Certified correlations of the spin-(1, ½) XXZ two-leg ladder with single-ion anisotropy

Each cell n ∈ ℤ has spins aₙ and bₙ of lengths 1 and ½ (ħ = 1), and

H = Σₙ [aˣₙaˣₙ₊₁ + aʸₙaʸₙ₊₁ + bˣₙbˣₙ₊₁ + bʸₙbʸₙ₊₁ + 0.5 (aᶻₙaᶻₙ₊₁ + bᶻₙbᶻₙ₊₁) + 0.75 (aˣₙbˣₙ + aʸₙbʸₙ) + 0.375 aᶻₙbᶻₙ − 0.25 (aᶻₙ)²].

Bound the mean of O = aˣₙbˣₙ + aʸₙbʸₙ, averaged over n, in every ground state, and then other correlations.

Bounds, including those on probabilities, are rounded outwards (lower ones down, upper ones up). Widths and probabilities come from the printed bounds.

The spectrum of O runs from about −0.707 to about 0.707. A matrix-product state of bond dimension χ = 48 has energy at most U = −2.0571 per cell. A ground state of H is a trial state for H + tΣₙO, so if that operator's energy is at least L(t), then t⟨O⟩ ≥ L(t) − U.

For t = 2, that operator is the sum of the translates of

K = 0.5 (aˣ₁aˣ₂ + aʸ₁aʸ₂) + 0.5 (aˣ₂aˣ₃ + aʸ₂aʸ₃) + bˣ₁bˣ₂ + bʸ₁bʸ₂ + 0.4 aᶻ₁aᶻ₂ + 0.1 aᶻ₂aᶻ₃ + 0.5 bᶻ₁bᶻ₂ + 0.9 (aˣ₁bˣ₁ + aʸ₁bʸ₁) + 1.85 (aˣ₂bˣ₂ + aʸ₂bʸ₂) + 0.375 aᶻ₂bᶻ₂ − 0.1 (aᶻ₁)² + 0.15 (aᶻ₂)² − 0.3 (aᶻ₃)².

The lowest sectors of K begin at −3.4001 for total Sᶻ = 0, −3.392 for ±1 and −2.871 for ±2. So ⟨O⟩ ≥ (−3.401 + 2.0571)/2 ≥ −0.672.

For t = −1, take

K = 0.65 (aˣ₁aˣ₂ + aʸ₁aʸ₂) + 0.35 (aˣ₂aˣ₃ + aʸ₂aʸ₃) + bˣ₁bˣ₂ + bʸ₁bʸ₂ + 0.1 aᶻ₁aᶻ₂ + 0.4 aᶻ₂aᶻ₃ + 0.5 bᶻ₁bᶻ₂ + 0.02 (aˣ₁bˣ₁ + aʸ₁bʸ₁) − 0.27 (aˣ₂bˣ₂ + aʸ₂bʸ₂) + 0.16 aᶻ₁bᶻ₁ + 0.215 aᶻ₂bᶻ₂ − 0.31 (aᶻ₁)² + 0.19 (aᶻ₂)² − 0.13 (aᶻ₃)².

The lowest sectors of K begin at −2.112 for total Sᶻ = 0, −2.113 for ±1 and −1.583 for ±2. So ⟨O⟩ ≤ (−2.113 + 2.0571)/(−1) ≤ 0.056.

Averaged over translations, any state's density matrix on the consecutive sites a₁, b₁, a₂, b₂, a₃, b₃, a₄ (written a₁…a₄) has equal marginals on its first and last five spins. Minimizing the energy over all such matrices, at round values of t picked with hindsight from the optimization below, gives:

t | L(t) | ⟨O⟩
−1 | −1.918 | ≤ −0.139
−0.5 | −1.918 | ≤ −0.278
−0.2 | −2.0339 | ≤ −0.116
1 | −2.696 | ≥ −0.639
2 | −3.322 | ≥ −0.633
5 | −5.327 | ≥ −0.654

With t optimized for each side, and shown rounded, the interval closes as follows. Each row rests on separate certificates, which are not printed. Widths are fractions of the operator's spectral range.

best cluster tried of each length, by L(0) | L(0) | best t (lower, upper) | ⟨O⟩ | width | time
a₁…b₂ | −2.614 | 30, −1.57 | −0.707 to 0.371 | 76% | 0.07 s
a₁…a₃ | −2.257 | 2.52, −0.80 | −0.653 to 0.036 | 49% | 0.1 s
b₁…a₄ | −2.154 | 2.26, −0.559 | −0.650 to −0.261 | 28% | 0.3 s
a₁…a₄ | −2.131 | 1.6, −0.52 | −0.632 to −0.280 | 25% | 2 s

Without any U, a₁…a₄ allows −0.708 to 0.708; with U = −1.753 (χ = 1), −0.703 to 0.154; with U = −1.965 (χ = 2), −0.671 to −0.125; with U = −2.04 (χ = 4), −0.641 to −0.248.

The same method bounds other means. The last two columns, from the density matrix that gives L(0) and from the trial state, are uncertified.

operator | spectral range | proved on a₁…a₄ | width | at L(0) | trial state
aˣₙaˣₙ₊₁ + aʸₙaʸₙ₊₁ | 2.828 | −1.158 to −0.896 | 9.3% | −1.091 | −1.057
bˣₙbˣₙ₊₁ + bʸₙbʸₙ₊₁ | 1 | −0.342 to −0.222 | 12% | −0.302 | −0.287
aᶻₙaᶻₙ₊₁ | 2 | −0.494 to −0.119 | 19% | −0.272 | −0.231
bᶻₙbᶻₙ₊₁ | 0.5 | −0.164 to −0.012 | 30% | −0.086 | −0.072
aˣₙbˣₙ + aʸₙbʸₙ | 1.414 | −0.632 to −0.280 | 25% | −0.505 | −0.516
aᶻₙbᶻₙ | 1 | −0.236 to 0.026 | 26% | −0.107 | −0.098
(aᶻₙ)² | 1 | 0.423 to 0.708 | 29% | 0.561 | 0.554
bᶻₙaᶻₙ₊₁ | 1 | −0.095 to 0.164 | 26% | 0.026 | 0.020
bˣₙaˣₙ₊₁ + bʸₙaʸₙ₊₁ | 1.414 | 0.232 to 0.557 | 23% | 0.430 | 0.434

These averages over n have consequences. The spin aₙ has z component 0 with mean probability 29.2 to 57.7%. The signs of ⟨aᶻₙbᶻₙ⟩ and ⟨bᶻₙaᶻₙ₊₁⟩ stay open.